A ladder of bounds on the lowest ¹Σ⁺, ³Σ⁺ and ³Π levels of LiHeH⁴⁺ (line with spacings R and 5R/4, R = 1.25 bohr)

Two electrons move in the continuum around fixed nuclei: H, He and Li lie on a line in that order, with spacings R and 5R/4, where R = 1.25. In atomic units Ĥ = h₁ + h₂ + 1/r₁₂, with h = −∇²/2 − 1/r_H − 2/r_He − 3/r_Li. Energies omit the nuclear repulsion, 2/1.25 + 6/1.5625 + 3/2.8125 ≈ 6.507. The point group is C∞v, of whose rotations about the z axis only multiples of 45° are used to sort the states. In each of the sectors ¹Σ⁺ (totally symmetric), ³Σ⁺ and ³Π (transforming like x), the levels are E₀ ≤ E₁ ≤ …, with each multiplet counted once. Enclose E₀.

Bounds are rounded outwards (lower ones and ρ down, upper ones up). Percentage gaps come from the printed numbers.

The simplest bound unites the centres. With the hydrogen-like g_A = −∇²/2 − 6/r_A, h = (1/6)g_H + (1/3)g_He + (1/2)g_Li, so dropping the repulsion and filling each g's shells gives at least −36 for singlets (1s²) and −22.5 for triplets (1s 2s). The states of h below −0.92 are counted by the eigenvalues above 1 of its Birman–Schwinger kernel. Expanding that in 1950 Sturmians, with a bound on the rest, shows that eigenvalue number 28 is at most 0.977, so there are only 27: 9×σ + 5×π + 3×δ + φ. Gaussian orbitals |i⟩ approximate those, and 2×π + 3×σ more allow for correlation. Bounds on their residuals prove h ≥ Σ eᵢ|i⟩⟨i| − 0.92(1 − P), where P projects on all 34. These are the main ones used below, with their radius about the centre of charge, their mean inverse distance from each kind of centre (which shows where they sit) and their e:

orbital | √⟨r²⟩ | ⟨1/r_H⟩ | ⟨1/r_He⟩ | ⟨1/r_Li⟩ | e
1σ | 1.09 | 0.37 | 0.70 | 2.91 | −6.180
2σ | 0.992 | 0.79 | 2.08 | 0.79 | −4.582
1π | 1.55 | 0.44 | 0.71 | 0.78 | −2.676
3σ | 1.80 | 1.21 | 0.85 | 0.62 | −2.656
4σ | 2.1 | 0.35 | 0.55 | 0.78 | −2.237
5σ | 2.2 | 0.48 | 0.76 | 0.67 | −2.009
2π | 2.0 | 0.53 | 0.62 | 0.60 | −1.936
3π | 3.1 | 0.32 | 0.42 | 0.42 | −1.416
4π | 3.0 | 0.43 | 0.40 | 0.41 | −1.205

¹Σ⁺ has 12·13/2 (σ⊗σ) + 7·8/2 (π⊗π) + 3·4/2 (δ⊗δ) + 1·2/2 (φ⊗φ) = 113 configurations. ³Σ⁺ has 12·11/2 (σ⊗σ) + 7·6/2 (π⊗π) + 3·2/2 (δ⊗δ) = 90 configurations. ³Π has 12·7 (σ⊗π) + 7·3 (π⊗δ) + 3·1 (δ⊗φ) = 108 configurations. Without repulsion a configuration has its bare energy, the sum of its e. A state with an electron outside P is only known to lie above −6.180 − 0.92 = −7.100, a ceiling on every bound from these orbitals. Bazley's projection restores part of the repulsion: by Cauchy–Schwarz, 1/r₁₂ is at least the operator that is (Q r₁₂ Q)⁻¹ on a set Q of configurations and 0 elsewhere, so that replacement lowers every level.

Alone in Q, a configuration is lifted by 1/⟨r₁₂⟩, which is less than its true ⟨1/r₁₂⟩, while the others stay at their bare energies. The lowest few are:

sector | configuration | bare | ⟨r₁₂⟩ | bare + 1/⟨r₁₂⟩ | ⟨1/r₁₂⟩
¹Σ⁺ | (1σ)² | −6.180 − 6.180 = −12.360 | 0.7702 | −11.06 | 1.80
¹Σ⁺ | 1σ 2σ | −6.180 − 4.582 = −10.762 | 1.580 | −10.13 | 0.835
¹Σ⁺ | (2σ)² | −4.582 − 4.582 = −9.164 | 1.078 | −8.24 | 1.30
¹Σ⁺ | 1σ 3σ | −6.180 − 2.656 = −8.836 | 2.300 | −8.40 | 0.636
³Σ⁺ | 1σ 2σ | −6.180 − 4.582 = −10.762 | 1.720 | −10.18 | 0.647
³Σ⁺ | 1σ 3σ | −6.180 − 2.656 = −8.836 | 2.350 | −8.41 | 0.538
³Σ⁺ | 1σ 4σ | −6.180 − 2.237 = −8.417 | 1.924 | −7.90 | 0.607
³Σ⁺ | 1σ 5σ | −6.180 − 2.009 = −8.189 | 2.104 | −7.71 | 0.607
³Π | 1σ 1π | −6.180 − 2.676 = −8.856 | 1.675 | −8.26 | 0.708
³Π | 1σ 2π | −6.180 − 1.936 = −8.116 | 2.218 | −7.67 | 0.557
³Π | 1σ 3π | −6.180 − 1.416 = −7.596 | 3.039 | −7.27 | 0.404
³Π | 1σ 4π | −6.180 − 1.205 = −7.385 | 3.150 | −7.07 | 0.394

With Q made of all configurations of the lowest orbitals (35 s in all), each sector's first two levels are bounded as follows:

orbitals | size of Q in ¹Σ⁺ | E₀ ≥ | E₁ ≥ | size of Q in ³Σ⁺ | E₀ ≥ | E₁ ≥ | size of Q in ³Π | E₀ ≥ | E₁ ≥
1 | 1 | −11.062 | −10.762 | 0 | −10.762 | −8.836 | 0 | −8.856 | −8.116
2 | 3 | −11.043 | −10.062 | 1 | −10.181 | −8.836 | 0 | −8.856 | −8.116
4 | 4 | −11.039 | −10.062 | 1 | −10.181 | −8.836 | 2 | −8.259 | −8.116
5 | 7 | −11.035 | −10.032 | 3 | −10.163 | −8.417 | 3 | −8.259 | −8.116
7 | 16 | −11.005 | −10.025 | 10 | −10.158 | −8.382 | 5 | −8.255 | −8.116
12 | 25 | −10.998 | −10.014 | 16 | −10.154 | −8.369 | 14 | −8.246 | −7.633
18 | 47 | −10.991 | −10.011 | 34 | −10.152 | −8.366 | 36 | −8.234 | −7.624
27 | 67 | −10.988 | −10.011 | 49 | −10.151 | −8.365 | 63 | −8.232 | −7.616
30 | 83 | −10.967 | −9.992 | 63 | −10.145 | −8.357 | 81 | −8.224 | −7.615
34 | 113 | −10.895 | −9.967 | 90 | −10.139 | −8.352 | 108 | −8.213 | −7.598

For a normalized ψ of K symmetrized correlated Gaussians, λ = ⟨Ĥ⟩ is an upper bound and r = (Ĥ − λ)ψ is the residual. If λ < ρ ≤ E₁, then (Ĥ − E₀)(Ĥ − ρ) ≥ 0, which gives Temple's E₀ ≥ λ − ‖r‖²/(ρ − λ). Even with half its kinetic energy, h is certified to stay above −11.9. So with T the electrons' kinetic energy and any s > 0, Ĥ + c ≥ (T + s)/2 for c = 23.8 + s/2. Dividing the product by Ĥ + c discounts the residual's short wavelengths, and gives the weighted bound E₀ ≥ λ − μ(ρ + c)/(ρ − λ) for a certified μ ≥ 2⟨r|(T + s)⁻¹|r⟩. Both norms are rounded up far enough to cover the rounding of λ.

¹Σ⁺ has ρ = −9.967, s = 5 and c = 26.3:

K | λ | ‖r‖² | μ | Temple's bound | weighted bound | seconds
4 | −10.616 | 26.3 | 0.243 | −51.2 | −16.732 | 0.1
8 | −10.734 | 20.0 | 0.103 | −36.9 | −12.928 | 0.3
16 | −10.773 | 11.4 | 0.0232 | −25.0 | −11.244 | 0.6
32 | −10.7827 | 4.85 | 0.00363 | −16.73 | −10.8554 | 1.4
64 | −10.78410 | 1.91 | 0.000363 | −13.13 | −10.79136 | 4.0
128 | −10.784233 | 0.729 | 2.88×10⁻⁵ | −11.677 | −10.784809 | 13
256 | −10.7842425 | 0.367 | 2.71×10⁻⁶ | −11.234 | −10.7842967 | 43

In the last row ρ − λ = 0.8172425, so the weighted bound subtracts 2.71×10⁻⁶·16.333/0.8172425 ≤ 0.0000542.

³Σ⁺ has ρ = −8.352, s = 5 and c = 26.3:

K | λ | ‖r‖² | μ | Temple's bound | weighted bound | seconds
4 | −10.009 | 21.6 | 0.195 | −23.1 | −12.122 | 0.1
8 | −10.091 | 14.0 | 0.0616 | −18.15 | −10.727 | 0.3
16 | −10.119 | 9.57 | 0.0180 | −15.54 | −10.302 | 0.7
32 | −10.1262 | 3.50 | 0.00304 | −12.10 | −10.1570 | 1.6
64 | −10.12739 | 1.85 | 0.000328 | −11.17 | −10.13071 | 3.2
128 | −10.127514 | 0.620 | 2.55×10⁻⁵ | −10.477 | −10.127772 | 10
256 | −10.1275225 | 0.302 | 2.85×10⁻⁶ | −10.298 | −10.1275514 | 39

In the last row ρ − λ = 1.7755225, so the weighted bound subtracts 2.85×10⁻⁶·17.948/1.7755225 ≤ 0.0000289.

³Π has ρ = −7.598, s = 5 and c = 26.3 (its Gaussians also reach ³Φ, which Bazley's bound puts above −7.100):

K | λ | ‖r‖² | μ | Temple's bound | weighted bound | seconds
4 | −8.099 | 16.1 | 0.113 | −40.3 | −12.318 | 0.2
8 | −8.169 | 9.44 | 0.0442 | −24.8 | −9.617 | 0.4
16 | −8.193 | 5.99 | 0.0119 | −18.3 | −8.568 | 1.0
32 | −8.1987 | 3.25 | 0.00243 | −13.61 | −8.2744 | 2.4
64 | −8.1996 | 1.56 | 0.000431 | −10.80 | −8.2130 | 5.9
128 | −8.19984 | 0.581 | 8.05×10⁻⁵ | −9.166 | −8.20235 | 19
256 | −8.199866 | 0.445 | 2.10×10⁻⁵ | −8.940 | −8.200519 | 67

In the last row ρ − λ = 0.601866, so the weighted bound subtracts 2.10×10⁻⁵·18.702/0.601866 ≤ 0.000653.

Here are the lower bounds together. In brackets is each one's gap to the best upper bound, relative to the ionization energy (the ion's ground energy, from a separate trial function, less this level's upper bound: −6.179 + 10.784 = 4.605 for ¹Σ⁺, −6.179 + 10.127 = 3.948 for ³Σ⁺, −6.179 + 8.199 = 2.020 for ³Π).

method | ¹Σ⁺ | ³Σ⁺ | ³Π
united centres | −36 (548%) | −22.5 (313%) | −22.5 (708%)
bare | −12.360 (34%) | −10.762 (16%) | −8.856 (32%)
Bazley, one configuration | −11.062 (6.0%) | −10.181 (1.4%) | −8.259 (2.9%)
Bazley, 34 orbitals | −10.895 (2.4%) | −10.139 (0.29%) | −8.213 (0.65%)
Temple | −11.234 (9.8%) | −10.298 (4.3%) | −8.940 (37%)
weighted | −10.7842967 (0.0012%) | −10.1275514 (0.00073%) | −8.200519 (0.032%)
E₀ ∈ | [−10.7842967, −10.7842425] | [−10.1275514, −10.1275225] | [−8.200519, −8.199866]

³Σ⁺ − ¹Σ⁺ is in [0.6566911, 0.6567742], and the first row whose bound on ³Σ⁺ proves that order is "bare". ³Π − ¹Σ⁺ is in [2.5837235, 2.5844307], and the first row whose bound on ³Π proves that order is "bare". Adding at least 6.506 for the centres puts ¹Σ⁺ above −4.279, at least 2.943 above separated ground-state Li⁺ + He²⁺ + H⁺ (at most −(3 − 5/16)² ≤ −7.222, by a screened 1s² trial function). Adding at least 6.506 for the centres puts ³Σ⁺ above −3.622, at least 2.878 above separated ground-state Li²⁺ + He⁺ + H⁺ (−9/2 − 2 = −6.5). The lowest triplet is ³Σ⁺, as the same methods give ³Π ≥ −8.200519, ³Δ ≥ −7.339 and at least −7.100 in every other sector. The last trial functions have these means, which are not bounds (Σ runs over the electrons, and equivalent centres are averaged):

state | kinetic energy | r₁₂ | 1/r₁₂ | Σ1/r_H | Σ1/r_He | Σ1/r_Li
¹Σ⁺ | 6.691 | 1.08 | 1.306 | 0.840 | 1.765 | 4.804
³Σ⁺ | 6.925 | 1.80 | 0.617 | 1.202 | 2.744 | 3.660
³Π | 5.477 | 1.95 | 0.601 | 0.856 | 1.414 | 3.531